The band edge of a layered potential

(a) A particle on the line has H = −d²/dx² + V (ħ²/2m = 1). V is periodic, and each period has layers of widths w = (1, 1/2, 1/2) and heights h = (0, 6, 1). Enclose the bottom E₀ of the spectrum.
(b) As in (a), with h = (0, 6, 8).

Bounds are rounded outwards (lower ones down, upper ones up), the free gap is rounded down, and the rank-one test's sum is rounded up. Percentages come from the rounded numbers as printed.

(a) The bottom belongs to a periodic function, and H ≥ V + W′ − W² for any W. The mean of V is μ = (3 + 1/2)/2 = 7/4, an upper bound. With W′ = μ − V, W passes the interfaces at 0, 7/4, −3/8, 0 plus a constant, so centring it gives E₀ ≥ 7/4 − (17/16)² = 159/256 > 0.6210.

On one period −d²/dx² ≥ Δ(1 − |1⟩⟨1|), with Δ ≤ 4π²/(Σw)², the free gap, and |1⟩ the normalized constant. By Cauchy–Schwarz, H ≥ E if E < Δ and Σw/(h + Δ − E) ≤ Σw/Δ. Here π² > 19/2 = Δ, and E = 5/4 passes the rank-one test: 4/33 + 2/57 + 2/37 ≤ 0.21036 ≤ 4/19. So E₀ ≥ 5/4 = 1.25.

For an upper bound let g be periodic with mean zero and g″ = V − μ, so that ∫Vg = −∫g′². At depth t in each layer, the first-order correction is
  g = 5/32 + 9t/16 − 7t²/8: ∫g′² = 271/768, ∫g² = 517/15360
  g = −5/32 − 19t/16 + 17t²/8: ∫g′² = 301/1536, ∫g² = 2399/61440
  g = −7/32 + 15t/16 − 3t²/8: ∫g′² = 147/512, ∫g² = 123/20480
In all ∫g′² = 107/128, ∫g² = 403/5120 and ∫(V − μ)g² = 105/1024. So 1 + (4/5)g gives E₀ ≤ 7/4 + (−321/400 + 21/320)/(2 + 403/8000) = 91241/65612 < 1.3907.

So 1.2500 ≤ E₀ ≤ 1.3907, a gap of 39% of the depth below V's mean (0.363). Numerically (uncertified) E₀ ≈ 1.38746. On the same scale the lower bounds 0.6210 and 1.2500 miss it by 211% and 38%, and the upper bounds 1.7500 and 1.3907 by 100% and 0.89%.

(b) The mean of V is μ = (3 + 4)/2 = 7/2, an upper bound. With W′ = μ − V, W passes the interfaces at 0, 7/2, 9/4, 0 plus a constant, so centring it gives E₀ ≥ 7/2 − (7/4)² = 7/16 > 0.437.

Here π² > 19/2 = Δ, and E = 23/10 passes the rank-one test: 5/36 + 5/132 + 5/152 ≤ 0.20967 ≤ 4/19. So E₀ ≥ 23/10 = 2.3.

At depth t in each layer, the first-order correction is
  g = −1/16 + 15t/8 − 7t²/4: ∫g′² = 199/192, ∫g² = 397/3840
  g = 1/16 − 13t/8 + 5t²/4: ∫g′² = 217/384, ∫g² = 121/3072
  g = −7/16 − 3t/8 + 9t²/4: ∫g′² = 63/128, ∫g² = 337/5120
In all ∫g′² = 67/32, ∫g² = 267/1280 and ∫(V − μ)g² = 21/640. So 1 + (5/6)g gives E₀ ≤ 7/2 + (−2345/1152 + 35/1536)/(2 + 445/3072) < 2.562.

So 2.300 ≤ E₀ ≤ 2.562, a gap of 28% of the depth below V's mean (0.949). Numerically (uncertified) E₀ ≈ 2.5508. On the same scale the lower bounds 0.437 and 2.300 miss it by 223% and 26%, and the upper bounds 3.500 and 2.562 by 100% and 1.2%.